A band-filling lower bound for the Hubbard model on the square tube at n = 1/2

Spin-½ electrons move on an infinite one-dimensional lattice with sites A, B, C and D in each cell. Each cell's bonds, with the far end's cell offset in brackets, are of two types:
  α (legs): A–A(1), B–B(1), C–C(1), D–D(1), with t = 1
  β (rungs): A–B, A–D, B–C, C–D, with t = 0.5
Each site has four bonds.

  H = −Σ_bonds t T_ij + Σ_sites U d_i,

with T_ij = Σ_σ (c†_iσ c_jσ + h.c.), n_i = n_i↑ + n_i↓ and d_i = n_i↑ n_i↓. Here U = 4. There are n = 1/2 electrons per site, or 2 per cell, and e is the ground-state energy per site. How well does Pauli's principle for the Hubbard operators bound e?

Bounds are rounded outwards (lower ones down, upper ones up). Gaps and percentages come from the printed numbers.

All sites are equivalent, so a ground state averaged over lattice symmetries and spin rotations has ⟨n_iσ⟩ = 1/4. Split c_σ into ξ_σ = c_σ(1 − n_−σ) and η_σ = c_σ n_−σ. Their mean anticommutators are 3/4 and 1/4, with no cross term. On a site Σ_σ η†η = 2d and ξ†η = 0, so for any μ and λ, H − μN is a quadratic form in (ξ, η). Each level ε of the hopping matrix gives it the block [[ε − μ, ε − λ], [ε − λ, ε − μ + 2]]. Since 0 ≤ A†A ≤ {A, A†} for any sum A of these operators, the matching block of occupations lies between 0 and diag(3/4, 1/4). Its least energy f is the sum of the negative eigenvalues of that diagonal matrix times the form's block. They solve E² − τE + D = 0, with τ the product's trace and D its determinant. With both spins,
  e ≥ 0.5μ + 2 avg f(ε),
where avg is the mean over the levels.

At wave number k the levels solve ε⁴ + (8 cos k)ε³ + (11 + 12 cos 2k)ε² + (20 cos k + 8 cos 3k)ε + 4 + 6 cos 2k + 2 cos 4k = 0. Let w sum the products of t over the walks of j steps from A to each site. By j:
    1: 1 on A(−1), A(1); 0.5 on B, D. Σw² = 2.5.
    2: 2.5 on A; 1 on A(−2), B(−1), D(−1), B(1), D(1), A(2); 0.5 on C. Σw² = 12.5.
    3: 4.5 on A(−1), A(1); 3.5 on B, D; 1.5 on B(−2), D(−2), C(−1), C(1), B(2), D(2); 1 on A(−3), A(3). Σw² = 80.5.
    4: 12.5 on A; 8 on B(−1), D(−1), B(1), D(1); 7 on A(−2), A(2); 6.5 on C; 3 on C(−2), C(2); 2 on B(−3), D(−3), B(3), D(3); 1 on A(−4), A(4). Σw² = 588.5.
    5: 27.5 on A(−1), A(1); 25.5 on B, D; 17.5 on C(−1), C(1); 15 on B(−2), D(−2), B(2), D(2); 10 on A(−3), A(3); 5 on C(−3), C(3); 2.5 on B(−4), D(−4), B(4), D(4); 1 on A(−5), A(5). Σw² = 4602.5.
    6: 80.5 on A; 63 on 4 sites; 60.5 on C; 52.5 on A(−2), A(2); 37.5 on C(−2), C(2); 25 on 4 sites; 13.5 on A(−4), A(4); 7.5 on C(−4), C(4); 3 on 4 sites; 1 on A(−6), A(6). Σw² = 37356.5.
The moment M_j = avg ε^j is (−1)^j w at the start, and M_2j = Σw². So M_2 = 2.5, M_4 = 12.5, M_6 = 80.5 and M_8 = 588.5, and odd ones vanish.

A site's |t| add up to 3, so x = ε/3 lies in [−1, 1], and any polynomial p(x) ≤ f there gives a bound. It suffices that p ≤ 0, p ≤ τ and p² − τp + D ≥ 0, which exact root isolation confirms. The mean of x^j is M_j/3^j, shown rounded where it is long.
  μ = −0.6, λ = −1.4: τ = ε + 1.1, D = 0.075ε − 0.075, p = −1.123x² + 0.789x − 0.14, and −0.3 + 2(−0.14 − 1.123 × 5/18) gives e ≥ −1.2039.
  μ = −1.2, λ = −2: τ = ε + 1.7, D = 0.075ε − 0.03, p = −0.307x⁴ + 0.665x³ − 0.507x² + 0.159x − 0.018, and −0.6 + 2(−0.018 − 0.507 × 5/18 − 0.307 × 25/162) gives e ≥ −1.0125.
  μ = −1.1, λ = −1.8: τ = ε + 1.6, D = 0.1125ε + 0.031875, p = 0.708x⁶ − 0.592x⁵ − 1.068x⁴ + 1.365x³ − 0.436x² + 0.023x − 0.001, and −0.55 + 2(−0.001 − 0.436 × 5/18 − 1.068 × 25/162 + 0.708 × 0.11043) gives e ≥ −0.9675.
For the last, with each entry rounded from its exact value:
ε | τ | D | roots | f | p
−3 | −1.400 | −0.306 | −1.592, 0.192 | −1.592 | −1.593
−2.25 | −0.650 | −0.221 | −0.897, 0.247 | −0.897 | −0.911
−1.5 | 0.100 | −0.137 | −0.323, 0.423 | −0.323 | −0.329
−0.75 | 0.850 | −0.053 | −0.058, 0.908 | −0.058 | −0.059
0 | 1.600 | 0.032 | 0.020, 1.580 | 0 | −0.001
0.75 | 2.350 | 0.116 | 0.051, 2.299 | 0 | −0.006
1.5 | 3.100 | 0.201 | 0.066, 3.034 | 0 | −0.002
2.25 | 3.850 | 0.285 | 0.076, 3.774 | 0 | −0.006
3 | 4.600 | 0.369 | 0.082, 4.518 | 0 | −0.001

Upper bounds come from trial states. Uncorrelated sites, filled at random so as to minimize just the on-site terms, have energy 0. A Hartree–Fock state with no appreciable local spins and about equal densities on all sites gives e ≤ −0.7734. Matrix-product states of bond dimension 16, 40 and 100 give e ≤ −0.7335, −0.7942 and −0.8281. A gap is the distance from a lower bound to −0.8281, relative to the energy 0.8281 gained over the uncorrelated sites.

Higher degrees use longer walks:
highest degree allowed | μ | λ | lower bound | gap | seconds
2 | −0.6 | −1.4 | −1.2039 | 45% | 0.2
4 | −1.2 | −2 | −1.0125 | 22% | 0.2
6 | −1.1 | −1.8 | −0.9675 | 17% | 0.2
8 | −1.04 | −1.69 | −0.9570 | 16% | 0.2
12 | −1.04 | −1.64 | −0.9512 | 15% | 0.3
16 | −1.07 | −1.61 | −0.9492 | 15% | 0.4
24 | −1.06 | −1.59 | −0.9477 | 14% | 0.8

Bounding the two parts of H separately gives −1.0287 for the free band (at degree 24) and 0 for the on-site term, a gap of 24%. The table's last row closes 40% of that. With λ = μ, so that no multiple of ξ†η = 0 is added to H − μ Σ c†c, degree 24 gives −0.9909 in place of −0.9477.

Anderson's bound instead spreads one cell of H − μN over equivalent terms of an operator h on the sites A0 B0 A1 B1 A2 B2, numbered from 1, and takes its lowest level over all particle numbers. Sites are named by position, so B1 is site B of cell 1. The best weights, at μ = −0.52, round to
  h = −4(T_13 + T_24 + T_35 + T_46)/4 − 0.67(T_12 + T_56)/2 − 1.33 T_34 + 5.32(d_1 + d_2 + d_5 + d_6)/4 + 10.68(d_3 + d_4)/2 + 0.83(n_1 + n_2 + n_5 + n_6)/4 + 1.25(n_3 + n_4)/2.
With 0, 1, 2, … electrons the lowest levels are about 0.00, −1.86, −3.190, −3.199, −3.182, −2.74, −2.17, −0.72, 0.98, 3.37, 6.27, 12.52, 20.16. The proved minimum gives e ≥ [−3.1994 − 0.52 × 2]/4 ≥ −1.0599. A separate certificate, not shown, has less rounded coefficients, and its own minimum over all particle numbers gives −1.0595.
Below, U varies, and new upper bounds are from mean-field states.
U | separate parts | degree 24 | cluster | upper bound
1 | −1.0287 | −0.9857 | −1.1555 | −0.9609
2 | −1.0287 | −0.9657 | −1.1162 | −0.8984
4 | −1.0287 | −0.9477 | −1.0595 | −0.8281
8 | −1.0287 | −0.9335 | −0.9961 | −0.6984
16 | −1.0287 | −0.9227 | −0.9443 | −0.6773
The cluster never beats the degree-24 bound here.

Result: −0.9477 ≤ e ≤ −0.8281, a gap of 14%. The lower bound comes from band filling at degree 24, by a separate certificate that is not shown. The best mean-field energy found, −0.7734, is too high by 0.0547 to 0.1743.